Quantum bond vibrations in an acyclic C₁₄H₁₆²⁻ skeleton

In a Su–Schrieffer–Heeger model without Coulomb terms, 16 π electrons in all, each of spin ½, move on 14 carbon atoms, bonded along 1–2–3–4–5–6–7–8–9–10–11, 3–14, 6–13, 7–12. The one-electron matrix h has −t on each of the 13 bonds, and each t is the coordinate of its own untruncated oscillator, with the potential (t − 1)²/κ and the quantum ω. In units of an unstrained bond's hopping, κ = 0.5 and ω = 0.1. Enclose the ground energy E, counted from the free oscillators' zero-point energy.

Bounds are rounded outwards (lower ones down, upper ones up), and both terms of a bond's energy are rounded so as to lower it. The tables' gaps come from the printed numbers.

At t = 1, det(x + h) = x¹⁴ − 13x¹² + 63x¹⁰ − 142x⁸ + 153x⁶ − 75x⁴ + 15x² − 1. The occupied Hückel levels are −2.159, −1.899, −1.577, −1.127, −0.783, −0.467, −0.375, 0.375, which before rounding give −16.025. A Lewis structure that doubles 1–2, 3–14, 4–5, 6–13, 7–12, 8–9, at t = 1.5, gives E ≤ −6·2.5 = −15.

At any geometry the electrons' energy is at least −tr|X| + 2μ, with X = h − μ, and tr|X| ≤ tr(A + XA⁻¹X)/2 for every matrix A > 0. That is quadratic in the t's, so H lies above a set of softened harmonic oscillators. For μ = 0 and a diagonal A, each atom adds −A/2. A bond gains −ct², with c the mean of 1/A on its two atoms, and its ground energy is −c/(1 − κc) + (ω/2)(√(1 − κc) − 1).
A = 1.9, as in McClelland's bound, gives E ≥ −14·0.95 − 13(0.7143 + 0.0071) = −22.6782. Better, take A = 1.4 on the five atoms with one bond, 1.9 on the six atoms with two bonds and 2.3 on the three atoms with three bonds:
two bonds of type 1–2: c = 165/266, 1 − κc = 367/532, energy −0.8992 − 0.0085
three bonds of type 1–3: c = 185/322, 1 − κc = 459/644, energy −0.8062 − 0.0078
three bonds of type 2–2: c = 10/19, 1 − κc = 14/19, energy −0.7143 − 0.0071
four bonds of type 2–3: c = 210/437, 1 − κc = 332/437, energy −0.6326 − 0.0065
one bond of type 3–3: c = 10/23, 1 − κc = 18/23, energy −0.5556 − 0.0058
So E ≥ −(5·1.4 + 6·1.9 + 3·2.3)/2 − 2·0.9077 − 3·0.814 − 3·0.7214 − 4·0.6391 − 1·0.5614 = −22.1894.

From above, relaxing the bonds to t = 1 + κp, with p the bond order, moves the levels to −2.75, −2.45, −2.08, −1.53, −1.12, −0.71, −0.53, 0.53, at an elastic cost of 2.666. From the unrounded levels, that determinant gives E ≤ −18.647, and mixing in states with one phonon and one electron–hole pair gives E ≤ −18.687 (20 ms). The unrounded levels' HOMO–LUMO gap goes from 0.091 to 0.188. The tables give upper minus lower bound relative to the upper bound's gain over Hückel, here 2.662. The choice A = |X|, with μ at the Fermi level, makes the inequality exact at one geometry. At the relaxed one its diagonal is 1.36, 1.78, 2.08, 1.63, 1.64, 2.06, 2.06, 1.67, 1.69, 1.82, 1.32, 1.20, 1.12, 1.12. The first two rows are worked above, and the last bound is a separate certificate with a full matrix A.
A | E ≥ | gap
a number | −22.6782 | 150%
by number of bonds | −22.1894 | 132%
|X| with every t ≈ 1.31 | no bound: the oscillators are unstable | undefined
|X| at the relaxed geometry | no bound: the oscillators are unstable | undefined
optimized (6 ms) | −18.975 | 11%

The optimized A leaves frequencies of 0.36, 0.37, 0.43, 0.44, 0.58, 0.60, 0.65, 0.74, 0.78, 0.81, 0.84, 0.85, 0.86 times ω. Against the determinant it loses 0.328, 28% of that in the potential's minimum and 72% in zero-point energy, while the phonon admixture gains 0.040. Uncertified:
bonds | Hückel p | relaxed t | mean t in the lower bound
1–2 | 0.89 | 1.45 | 1.45
2–3 | 0.42 | 1.19 | 1.19
3–4 | 0.52 | 1.29 | 1.25
3–14 | 0.68 | 1.32 | 1.35
4–5 | 0.67 | 1.29 | 1.34
5–6 | 0.53 | 1.30 | 1.25
6–7 | 0.42 | 1.19 | 1.18
6–13 | 0.64 | 1.30 | 1.35
7–8 | 0.51 | 1.21 | 1.25
7–12 | 0.67 | 1.39 | 1.35
8–9 | 0.71 | 1.41 | 1.33
9–10 | 0.53 | 1.21 | 1.26
10–11 | 0.82 | 1.45 | 1.40

one change | range of relaxed t | E ≥, relaxed A | E ≥, optimized A | E ≤ | gap
ω = 0.03 | as above | unstable | −18.794 | −18.660 | 5.1%
ω = 0.3 | as above | unstable | −19.378 | −18.749 | 23%
ω = 0.5 | as above | unstable | −19.716 | −18.798 | 33%
ω = 1 | as above | unstable | −20.448 | −18.892 | 54%
κ = 0.1 | 1.04 to 1.09 | −16.656 | −16.632 | −16.555 | 15%
κ = 0.2 | 1.08 to 1.18 | unstable | −17.223 | −17.086 | 13%
κ = 0.3 | 1.12 to 1.27 | unstable | −17.809 | −17.618 | 12%
κ = 1.2 | 1.37 to 2.13 | unstable | −23.113 | −22.525 | 9.0%
κ = 1.5 | 1.42 to 2.43 | unstable | −24.931 | −24.205 | 8.9%